Ising model on the trellis lattice, with J₁, J₂, J₂′ and h

The infinite trellis lattice has sites (0,0), (0,1), repeated with periods (2,0) and (1,2), with metric R² = x² + 3y². Each site has a spin σ = ±1, and H = Σ J σᵢσⱼ − Σ h σᵢ, counting each pair once, with couplings labelled by symmetry class.

class | R² | example | pairs per site
1 | 3 | (0,0) to (0,1) | 1/2
2 | 4 | (1,−1) to (0,0) | 1
2′ | 4 | (0,0) to (2,0) | 1

Bound the ground-state energy per site, E₀, for (J₁, J₂, J₂′, h) = (3, 2, 1, 8), (−4, 1, 2, 5), (3, −2, 1, 4), (3, 2, 2, 1) and (−4, −1, 4, 1).

With spatial averages M = ⟨σ⟩ and C = ⟨σᵢσⱼ⟩, the energy per site is E = (1/2)J₁C₁ + J₂C₂ + J₂′C₂′ − hM. An inequality that holds in every state of a small cluster can be averaged over all the cluster's symmetry images. That makes it a linear constraint on these moments in any configuration, periodic or not. Below, a, b, c, … are the values on a cluster's sites, in order, and brackets give the classes of their pairs. Each step adds a constraint that the last optimum violates, and minimizes E again. The steps were picked from a wider search, with the final certificate known.

For (3, 2, 1, 8), E = −8M + (3/2)C₁ + 2C₂ + C₂′. Term by term, E ≥ −25/2 at the moments (M, C₁, C₂, C₂′) = (1, −1, −1, −1).
On the pair a (1,−1), b (0,0) [in class 2], L₁ = ⟨(1−a)(1−b)⟩ = 1 − 2M + C₂ ≥ 0. It was −2 at the last optimum; now linear programming gives E ≥ −17/2 at (1, −1, 1, −1).
On (0,0), (0,1) [in class 1], L₂ = ⟨(1−a)(1−b)⟩ = 1 − 2M + C₁ ≥ 0. It was −2; now E ≥ −11/2 at (1, 1, 1, −1).
On (0,0), (2,0) [in class 2′], L₃ = ⟨(1−a)(1−b)⟩ = 1 − 2M + C₂′ ≥ 0. It was −2; now E ≥ −9/2 at (0, −1, −1, −1).
On the equilateral triangle a (1,−1), b (0,0), c (2,0) [ab, ac in class 2; bc in 2′], ⟨(a+b+c)²⟩ = 3 + 4C₂ + 2C₂′ ≥ 1, as the sum is odd, so L₄ = 1 + 2C₂ + C₂′ ≥ 0. It was −2; now E ≥ −25/6 at (1/3, −1/3, −1/3, −1/3).
The certificate is E + 25/6 = (5/3)L₁ + (3/2)L₂ + (5/6)L₃ + (1/6)L₄, in which no term is negative. From above, a search of periodic cells suggests σ = −1 only where 2x − y ≡ 0, 1 mod 6 (6-site cell). Per cell 2 of 3, 4 of 6 and 4 of 6 pairs are antiparallel, which matches the optimum, so E₀ = −25/6.
Relative to the ordering energy (a uniformly random configuration’s energy minus this one’s), 25/6, the gap went 200%, 104%, 32%, 8.0%, 0, and dropping one constraint reopens it to 80% (L₁), 56% (L₂), 32% (L₃) or 8.0% (L₄). For general couplings the multipliers are (J₂ + h − J₁ − 2J₂′)/3 on L₁, J₁/2 on L₂, (4J₂′ + h − J₁ − 2J₂)/6 on L₃ and (J₁ + 2J₂ + 2J₂′ − h)/6 on L₄. Varying h alone, the proof holds for 3 ≤ h ≤ 9. Below 3 the structure is beaten by σ = −1 only where 2x − y ≡ 0, 3 mod 8 (4-site cell), with moments (0, −1, 0, −1). Above 9 it is beaten by σ = +1 everywhere, with moments (1, 1, 1, 1).

For (−4, 1, 2, 5), E = −5M − 2C₁ + C₂ + 2C₂′. With L₁ to L₄, E ≥ −14/3 at (1/3, 1, −1/3, −1/3).
The certificate is E + 14/3 = (2/3)L₁ + (11/6)L₃ + (1/6)L₄ + 2(1 − C₁). Take σ = −1 only where x ≡ 0 mod 3 (6-site cell). Per cell 0 of 3, 4 of 6 and 4 of 6 pairs are antiparallel, which matches the optimum, so E₀ = −14/3.
Relative to the ordering energy, 14/3, dropping one constraint reopens the gap to 29% (L₁), 71% (L₃) or 7.1% (L₄). As C₂ = −1/3 + (1/3)L₁ − (1/3)L₃ + (1/3)L₄, any configuration within ε of E₀ has −1/3 − (2/11)ε ≤ C₂ ≤ −1/3 + 2ε.

For (3, −2, 1, 4), E = −4M + (3/2)C₁ − 2C₂ + C₂′. With L₁ to L₄, E ≥ −9/2 at (0, −1, 1, −1).
On the sites of L₄, (b+c−a)² ≥ 1 gives L₅ = 1 − 2C₂ + C₂′ ≥ 0. It was −2; now E ≥ −7/2 at (1, 1, 1, 1).
The certificate is E + 7/2 = (3/2)L₂ + (1/2)L₃ + (1/2)L₅ + (1 − C₂). Take σ = +1 everywhere. Per cell 0 of 1, 0 of 2 and 0 of 2 pairs are antiparallel, which matches the optimum, so E₀ = −7/2.
Relative to the ordering energy, 7/2, the gap went 29%, 0, and dropping one constraint reopens it to 86% (L₂) or 29% (L₅). Dropping just L₃ costs nothing. For general couplings the multipliers are J₁/2 on L₂, (h − J₁)/2 on L₃, (J₁ + 2J₂′ − h)/2 on L₅ and h − J₁ − J₂ − 2J₂′ on (1 − C₂). Varying h alone, the proof holds for 3 ≤ h ≤ 5. Below 3 the structure is beaten by σ = −1 only where 2x − y ≡ 0, 3 mod 8 (4-site cell), with moments (0, −1, 0, −1).

For (3, 2, 2, 1), E = −M + (3/2)C₁ + 2C₂ + 2C₂′. With L₁ to L₅, E ≥ −7/2 at (0, −1, 0, −1).
The certificate is E + 7/2 = (1/2)L₂ + L₄ + (1 + C₁) + (1 + C₂′). Take σ = −1 only where 2x − y ≡ 0, 3 mod 8 (4-site cell). Per cell 2 of 2, 2 of 4 and 4 of 4 pairs are antiparallel, which matches the optimum, so E₀ = −7/2.
Relative to the ordering energy, 7/2, dropping one constraint reopens the gap to 57% (L₄). Dropping just L₂ costs nothing. The simpler choice of σ = −1 only where y ≡ 0 mod 2 (2-site cell) has moments (0, −1, −1, 1), so the certificate's nonzero term is 1 + C₂′ = 2, and it lies 2 above the lower bound.

For (−4, −1, 4, 1), E = −M − 2C₁ − C₂ + 4C₂′. With L₁ to L₅, E ≥ −6 at (0, 1, 0, −1).
The certificate is E + 6 = (1/2)L₃ + (1/2)L₅ + 2(1 − C₁) + 3(1 + C₂′). Take σ = −1 only where 2x − y ≡ 0, 7 mod 8 (4-site cell). Per cell 0 of 2, 2 of 4 and 4 of 4 pairs are antiparallel, which matches the optimum, so E₀ = −6.
Relative to the ordering energy, 6, dropping one constraint reopens the gap to 8.3% (L₃) or 17% (L₅). The simpler choice of σ = +1 everywhere has moments (1, 1, 1, 1), so the certificate's nonzero term is 1 + C₂′ = 2, and it lies 3·2 = 6 above the lower bound.

The searches whose results were kept took 0.2 s.